Three spinless fermions in a tilted lattice of three wells, in one dimension

Three spinless fermions (ħ = m = 1) move in the continuum between hard walls at x = ±6, in the potential v(x) = −0.25 cos(πx/2) + 0.05x. They have the Rydberg-dressed repulsion w(r) = 2/[1 + r⁶]. E is the lowest level, and E′ the second level.

Bounds, including those on one-particle levels, are rounded outwards (lower ones down, upper ones up). Gaps come from the printed numbers.

The lowest one-particle levels are:
orbital | free wavenumber | energy to first order in v | certified at least
1 | (1/12)π | 0.0343 + 0 | −0.0998
2 | (1/6)π | 0.1371 + 0 | 0.0682
3 | (1/4)π | 0.3084 − 0.1250 | 0.2902
4 | (1/3)π | 0.5483 + 0 | 0.5526
5 | (5/12)π | 0.8567 + 0 | 0.8738
Dropping w gives E ≥ −0.0998 + 0.0682 + 0.2902 = 0.2586.

A preliminary trial state gives E ≤ 0.32. Bazley's inequality w ≥ P[P(w + c)⁻¹P]⁻¹P − c holds for any projection P and shift c > 0. If P keeps the orbital products with energy under the cutoff 0.32 + 3c, all others stay at or above 0.32, and a finite matrix gives the bound. Projected singly, the pairs in the orbitals (1,2,3), even or odd under exchange, would trade means for harmonic means:
pair | number | ⟨w⟩ | 1/⟨1/(w + 0.1)⟩ − 0.1
(1,2) odd | 1 | 0.284 − 0.250 ≈ 0.034 | 0.007
(1,3) odd | 1 | 0.061 − 0.046 ≈ 0.015 | 0.003
(2,3) odd | 1 | 0.184 − 0.143 ≈ 0.041 | 0.008
First order is about 0.2586 + 0.034 + 0.015 + 0.041 ≈ 0.349. The cutoff 0.62 keeps two states and gives 0.278. The best trial state's main configurations in the first eight orbitals have these uncertified weights.
orbitals | energy | in that matrix's lowest state | in the best trial state
(1,2,3) | −0.0998 + 0.0682 + 0.2902 = 0.2586 | 0.9975 | 0.9703
(1,2,4) | −0.0998 + 0.0682 + 0.5526 = 0.5210 | 0.0025 | 0.0189
(2,3,4) | 0.0682 + 0.2902 + 0.5526 = 0.9110 | left out | 0.0030
(1,3,5) | −0.0998 + 0.2902 + 0.8738 = 1.0642 | left out | 0.0011
(1,2,5) | −0.0998 + 0.0682 + 0.8738 = 0.8422 | left out | 0.0010
(1,4,5) | −0.0998 + 0.5526 + 0.8738 = 1.3266 | left out | 0.0010
(2,3,5) | 0.0682 + 0.2902 + 0.8738 = 1.2322 | left out | 0.0009
all others | – | under 0.0005 | 0.0038

Rayleigh–Ritz gives upper bounds, and gaps are relative to w's effect, 0.0581.
c | cutoff | states | lower | upper | gap | time
0.1 | 0.62 | 2 | 0.278 | 0.338 | 103% | 30 ms
0.3 | 1.22 | 7 | 0.292 | 0.331 | 67% | 30 ms
0.7 | 2.42 | 26 | 0.305 | 0.322 | 29% | 30 ms
1.5 | 4.82 | 88 | 0.3137 | 0.3180 | 7.4% | 40 ms
3 | 9.32 | 278 | 0.31636 | 0.31677 | 0.71% | 60 ms
7 | 21.32 | 1079 | 0.316621 | 0.316691 | 0.12% | 0.64 s
At the fixed cutoff 9.32, c = 0.15 gives 0.31341, c = 1.5 gives 0.31604, c = 3 gives 0.31636 and c = 3.3 gives only the omitted states' 9.32 − 3 × 3.3 = −0.58. Altogether 0.316621 ≤ E ≤ 0.316691.

The same method encloses the other states.
state | bound without w | main orbitals and weight | lower | upper | minus E
second level | 0.5210 | (1,2,4), 82% | 0.74140 | 0.74169 | [0.424709, 0.425069]
third level | 0.7430 | (1,3,4), 86% | 0.90994 | 0.91020 | [0.593249, 0.593579]

Other repulsions give:
w | E | E′ − E
0.2/[1 + r⁶] | [0.26722, 0.26723] | [0.28512, 0.28515]
0.5/[1 + r⁶] | [0.27830, 0.27832] | [0.31626, 0.31634]
1/[1 + r⁶] | [0.29357, 0.29362] | [0.36049, 0.36071]
3/[1 + r⁶] | [0.33374, 0.33392] | [0.46612, 0.46694]